Two-electron density-matrix bounds for the trans-hexatriene radical anion (C₆H₈⁻), (9e, 8o)

The model geometry is planar C2h, with these bond lengths in Å: C1–C2, C5–C6 1.37; C2–C3, C4–C5 1.40; C3–C4 1.40; C1–H1, C6–H7 1.08; C1–H2, C6–H8 1.08; C2–H3, C5–H6 1.09; C3–H4, C4–H5 1.09. Angles: C4–C3–C2 125°, C1–C2–C3 127°, H4–C3–C2 117°, H3–C2–C3 116°, H1–C1–C2 122°, H2–C1–C2 122°. Dihedrals: C4–C3–C2–C1 180°, C5–C4–C3–C2 180°, H1–C1–C2–C3 0°. H is the Coulomb Hamiltonian of 9 electrons in the 8 natural orbitals of a ²Bg CASSCF/6-31G solution, with 18 inner orbitals (9 ag, 9 bu) kept full. This finite model is defined by its integrals in double precision, and its lower bounds say nothing about the continuum.

Orbitals (C2h labels; main atomic weights):
1 (ag): σ(C3–C4); C3/C4 2p 75%, C3/C4 2s 22%
2 (au): π(C–C); C3/C4 2p 74%, C2/C5 2p 24%
3 (bg): π(C–C); C2/C5 2p 54%, C1/C6 2p 35%
4 (au): π(C1–C2, C5–C6); C1/C6 2p 63%, C2/C5 2p 21%
5 (bg): π*(C–C); C1/C6 2p 51%, C3/C4 2p 36%
6 (au): π*(C–C); C2/C5 2p 54%, C1/C6 2p 34%
7 (bg): π*(C–C); C3/C4 2p 53%, C2/C5 2p 35%
8 (bu): σ*(C3–C4); C3/C4 2p 55%, C3/C4 2s 43%

The determinant Φ with occupations |22221000⟩ and unpaired spins up lies at −231.6581 hartree. E is H's lowest doublet eigenvalue, in millihartree (mEh) from there, and −E will be called the correlation energy. How closely does each positivity condition bound E, and what does it forbid?

Energy bounds are rounded outwards (lower ones down, upper ones up). The gaps and percentages that follow come from the printed numbers, and are rounded down where marked ≥.

⟨H⟩ is linear in the one- and two-electron density matrices (the moments), so its minimum under conditions that every state obeys is a lower bound, here certified in interval arithmetic. The minimizing moments are called the optimum. With annihilators a, occupations n = a†a and their total N, ⟨B†B⟩ ≥ 0 for any linear combination B of monomials aa (D), a†a† (Q) or a†a (G). For aaa (T1) or a†aa (T2), the three-electron terms cancel in ⟨B†B + BB†⟩ ≥ 0. With S_z = S = 1/2, the sum rules are ⟨X(N↑ − 5)⟩ = ⟨X(N↓ − 4)⟩ = ⟨XS₊⟩ = 0 for X = 1 or a†a. They fix 10 ↑↑, 20 ↑↓ and 6 ↓↓ electron pairs, and 3, 12 and 6 hole pairs. The 840 distinct moments fill blocks of these sizes.
operators | Ag | Bg | Au | Bu
D, Q, ΔS_z = 0 | 20 | 12 | 12 | 20
D, Q, ΔS_z = ±1 | 6 | 6 | 6 | 10
G, ΔS_z = 0 | 40 | 24 | 24 | 40
G, ΔS_z = ±1 | 20 | 12 | 12 | 20
T1, ΔS_z = ±1/2 | 52 | 60 | 60 | 52
T1, ΔS_z = ±3/2 | 15 | 13 | 13 | 15
T2, ΔS_z = ±1/2 | 164 | 204 | 204 | 164
T2, ΔS_z = ±3/2 | 52 | 60 | 60 | 52

H couples Φ by V = 74 mEh to a function with occupations |22211100⟩ that lies Δ = 421 above it, so those two alone reach about Δ/2 − √(V² + Δ²/4) = −13. Full CI (602 ²Bg functions) gives a state Ψ with the leading weights |22221000⟩ 0.902, |22211100⟩ 0.024, |22201200⟩ 0.0098, |22112100⟩ 0.0087, |22121010⟩ 0.0076, |22111110⟩ 0.0066 and occupations 1.982, 1.974, 1.956, 1.924, 1.014, 0.083, 0.048, 0.018. Ψ proves E ≤ −84.816 and is numerically exact, so a lower bound's gap to that is its own slack. Among cheaper upper bounds, CISD (75 functions) gives −80.0, CISDT (251 functions) gives −82.4 and CISDTQ (469 functions) gives −84.755, with excitations counted by orbital occupations.

In the ladder, Pauli caps each spin orbital at one electron. An eigenvalue is the least value of a condition's mean square over B with coefficients of norm 1, and the last column has those below −10⁻⁵ of the next two conditions, at each optimum.
conditions | E ≥ | gap | gap over −E | seconds | eigenvalues
D | −4398 | 4313.184 | 5085% | 0.3 | Q −3.3, G −15
D+Pauli | −3340 | 3255.184 | 3838% | 0.3 | Q −1.0, G −5.5
DQ | −557 | 472.184 | 557% | 0.4 | G −2.0, T1 −0.48
DG | −111.7 | 26.884 | 32% | 0.5 | Q −0.041, T1 −0.043
DQG | −97.48 | 12.664 | 15% | 0.6 | T1 −0.013, T2 −0.021
DQG+T1 | −87.83 | 3.014 | 3.6% | 1.2 | T2 −0.0040
DQG+T2 | −85.174 | 0.358 | 0.42% | 8.0 | T1 −0.00027
DQG+T1+T2 | −85.118 | 0.302 | 0.36% | 9.6 | –

D alone lets orbital 1 [σ(C3–C4)] hold 4.34 electrons, and Pauli closes 25% of the D gap.

The D+Pauli optimum violates Q, for example on orbital 1 [σ(C3–C4)]. For B = a†₁↑a†₁↓, B†B = (1−n₁↑)(1−n₁↓) = 1 − n₁↑ − n₁↓ + n₁↑n₁↓ has the mean 0.005 in Ψ, but −1.000 in that optimum. In all, Q closes 85% of the D+Pauli gap. Imposing this inequality alone gives E ≥ −3024, or 11% of the gain from Q.

The DQ optimum violates G, for example on orbitals 3 [π(C–C)], 5 [π*(C–C)] and 8 [σ*(C3–C4)]. Take B₁ = a†₃↑a₈↓ and B₂ = a†₅↑a₈↓.
rounded mean of | Ψ | DQ
B₁†B₁ = (1−n₃↑)n₈↓ = n₈↓ − n₃↑n₈↓ | 0.000 | −0.084
B₂†B₂ = (1−n₅↑)n₈↓ = n₈↓ − n₅↑n₈↓ | 0.000 | −0.098
B₁†B₂ = −n₈↓a†₅↑a₃↑ | 0.000 | 0.270
The last column's −0.098 for B₂ is already impossible, and the cross term makes it worse. For B = B₁ − B₂, ⟨B†B⟩ = −0.084 − 0.098 − 2×0.270 = −0.722, against 0.000 in Ψ. In all, G closes 97% of the DQ gap. Imposing this 2×2 block alone gains next to nothing. All of G on these 3 orbitals gives E ≥ −555, or 0.4% of the gain from G.

The DG optimum violates Q, for example on orbitals 4 [π(C1–C2, C5–C6)] and 5, 6 [π*(C–C)]. Take B₁ = a†₅↓a†₆↑ and B₂ = a†₄↓a†₅↑.
rounded mean of | Ψ | DG
B₁†B₁ = (1−n₅↓)(1−n₆↑) = 1 − n₅↓ − n₆↑ + n₅↓n₆↑ | 0.931 | 0.878
B₂†B₂ = (1−n₄↓)(1−n₅↑) = 1 − n₄↓ − n₅↑ + n₄↓n₅↑ | 0.019 | 0.006
B₁†B₂ = a₆↑a₅↓a†₄↓a†₅↑ = a†₄↓a†₅↑a₆↑a₅↓ | −0.123 | −0.133
In the last column the cross term's size exceeds the Cauchy–Schwarz limit √(0.878×0.006) = 0.073. For B = B₁ + 5B₂, ⟨B†B⟩ = 0.878 + 25×0.006 − 10×0.133 = −0.302, against 0.176 in Ψ. In all, Q closes 53% of the DG gap. Imposing this 2×2 block alone gains next to nothing. All of Q on these 3 orbitals gives E ≥ −111.5, or 1.4% of the gain from Q.

The DQG optimum violates T1, for example on orbitals 3 [π(C–C)], 4 [π(C1–C2, C5–C6)] and 5, 6 [π*(C–C)]. Take B₁ = a₅↑a₄↓a₃↓ and B₂ = a₆↑a₅↓a₃↓ (braces are anticommutators).
rounded mean of | Ψ | DQG
{B₁†, B₁} = n₃↓n₄↓n₅↑ + (1−n₃↓)(1−n₄↓)(1−n₅↑) = 1 − n₃↓ − n₄↓ − n₅↑ + n₃↓n₄↓ + n₃↓n₅↑ + n₄↓n₅↑ | 0.927 | 0.921
{B₂†, B₂} = n₃↓n₅↓n₆↑ + (1−n₃↓)(1−n₅↓)(1−n₆↑) | 0.025 | 0.015
{B₁†, B₂} = [n₃↓ + (1−n₃↓)]a†₄↓a†₅↑a₆↑a₅↓ = a†₄↓a†₅↑a₆↑a₅↓ | −0.123 | −0.135
In the last column the cross term's size exceeds the Cauchy–Schwarz limit √(0.921×0.015) = 0.118. For B = B₁ + 6B₂, ⟨B†B + BB†⟩ = 0.921 + 36×0.015 − 12×0.135 = −0.159, against 0.351 in Ψ. In all, T1 closes 76% of the DQG gap. Imposing this 2×2 block alone gives E ≥ −97.45, or 0.3% of the gain from T1. All of T1 on these 4 orbitals gives E ≥ −97.29, or 2.0% of that gain.

The DQG optimum violates T2, for example on orbitals 3 [π(C–C)], 4 [π(C1–C2, C5–C6)] and 5, 6 [π*(C–C)]. Take B₁ = a†₆↑a₄↓a₃↓, B₂ = a†₃↑a₆↓a₄↓ and B₃ = a†₅↑a₅↓a₃↓, with {B₂†, B₃} = 0.
rounded mean of | Ψ | DQG
{B₁†, B₁} = n₃↓n₄↓(1−n₆↑) + (1−n₃↓)(1−n₄↓)n₆↑ = n₆↑ + n₃↓n₄↓ − n₃↓n₆↑ − n₄↓n₆↑ | 0.922 | 0.909
{B₂†, B₂} = (1−n₃↑)n₄↓n₆↓ + n₃↑(1−n₄↓)(1−n₆↓) | 0.029 | 0.032
{B₃†, B₃} = n₃↓(1−n₅↑)n₅↓ + (1−n₃↓)n₅↑(1−n₅↓) | 0.030 | 0.020
{B₁†, B₂} = [n₄↓ + (1−n₄↓)]a†₃↑a†₃↓a₆↓a₆↑ = a†₃↑a†₃↓a₆↓a₆↑ | −0.071 | −0.080
{B₁†, B₃} = −[n₃↓ + (1−n₃↓)]a†₄↓a†₅↑a₆↑a₅↓ = −a†₄↓a†₅↑a₆↑a₅↓ | 0.123 | 0.135
For B = B₁ + 2B₂ − 5B₃, the last column gives ⟨B†B + BB†⟩ = 0.909 + 4×0.032 + 25×0.020 − 4×0.080 − 10×0.135 = −0.133, against 0.274 in Ψ. In all, T2 closes 97% of the DQG gap. Imposing this 3×3 block alone gives E ≥ −97.44, or 0.3% of the gain from T2. All of T2 on these 4 orbitals gives E ≥ −97.31, or 1.4% of that gain.

The DQG+T1 optimum violates T2, for example on orbitals 1 [σ(C3–C4)], 2 [π(C–C)], 4 [π(C1–C2, C5–C6)], 7 [π*(C–C)] and 8 [σ*(C3–C4)]. Take B₁ = a†₇↑a₈↓a₂↓, B₂ = a†₇↑a₈↓a₄↓ and B₃ = a†₈↑a₈↓a₁↓.
rounded mean of | Ψ | DQG+T1
{B₁†, B₁} = n₂↓(1−n₇↑)n₈↓ + (1−n₂↓)n₇↑(1−n₈↓) = n₇↑ − n₂↓n₇↑ + n₂↓n₈↓ − n₇↑n₈↓ | 0.01383 | 0.01516
{B₂†, B₂} = n₄↓(1−n₇↑)n₈↓ + (1−n₄↓)n₇↑(1−n₈↓) | 0.01305 | 0.01322
{B₃†, B₃} = n₁↓(1−n₈↑)n₈↓ + (1−n₁↓)n₈↑(1−n₈↓) | 0.00071 | 0.00072
{B₁†, B₂} = [(1−n₇↑)n₈↓ − n₇↑(1−n₈↓)]a†₂↓a₄↓ = −(n₇↑ − n₈↓)a†₂↓a₄↓ | 0.00037 | 0.00063
{B₁†, B₃} = −[n₈↓ + (1−n₈↓)]a†₂↓a†₈↑a₇↑a₁↓ = −a†₂↓a†₈↑a₇↑a₁↓ | 0.00274 | 0.00351
{B₂†, B₃} = −[n₈↓ + (1−n₈↓)]a†₄↓a†₈↑a₇↑a₁↓ = −a†₄↓a†₈↑a₇↑a₁↓ | 0.00130 | 0.00222
For B = B₁ + B₂ − 4B₃, the last column gives ⟨B†B + BB†⟩ = 0.01516 + 0.01322 + 16×0.00072 + 2×0.00063 − 8×0.00351 − 8×0.00222 = −0.00468, against 0.00666 in Ψ. In all, T2 closes 90% of the DQG+T1 gap. Imposing this 3×3 block alone gives E ≥ −87.79, or 1.5% of the gain from T2. All of T2 on these 5 orbitals gives E ≥ −87.76, or 2.6% of that gain.

The optima's moments, here and above, are uncertified. In this selection, n with no arrow counts both spins, and S is an orbital's spin.
rounded mean of | Ψ | DQG+T1+T2 | DQG+T1 | DQG | DQ
n₁ | 1.982 | 1.982 | 1.980 | 1.978 | 1.507
n₂ | 1.974 | 1.973 | 1.971 | 1.962 | 1.564
n₃ | 1.956 | 1.955 | 1.954 | 1.947 | 1.345
n₄ | 1.924 | 1.924 | 1.919 | 1.908 | 1.260
n₅ | 1.014 | 1.014 | 1.016 | 1.019 | 0.991
n₆ | 0.083 | 0.084 | 0.091 | 0.108 | 1.034
n₇ | 0.048 | 0.049 | 0.049 | 0.056 | 0.805
n₈ | 0.018 | 0.019 | 0.019 | 0.021 | 0.493
a†₆↑a†₆↓a₄↓a₄↑ | −0.098 | −0.098 | −0.100 | −0.099 | 0.018
a†₆↑a†₆↓a₃↓a₃↑ | −0.071 | −0.071 | −0.073 | −0.080 | −0.160
a†₈↑a†₈↓a₁↓a₁↑ | −0.067 | −0.067 | −0.068 | −0.070 | −0.104
S₄·S₅ | −0.012 | −0.012 | −0.012 | −0.015 | 0.030
S₅·S₆ | −0.012 | −0.012 | −0.012 | −0.010 | −0.200

So −85.118 ≤ E ≤ −84.816. CISD provably holds at least 80.0/97.48 ≥ 82.0% of the correlation energy by DQG, and 80.0/85.118 ≥ 93.9% by DQG+T1+T2.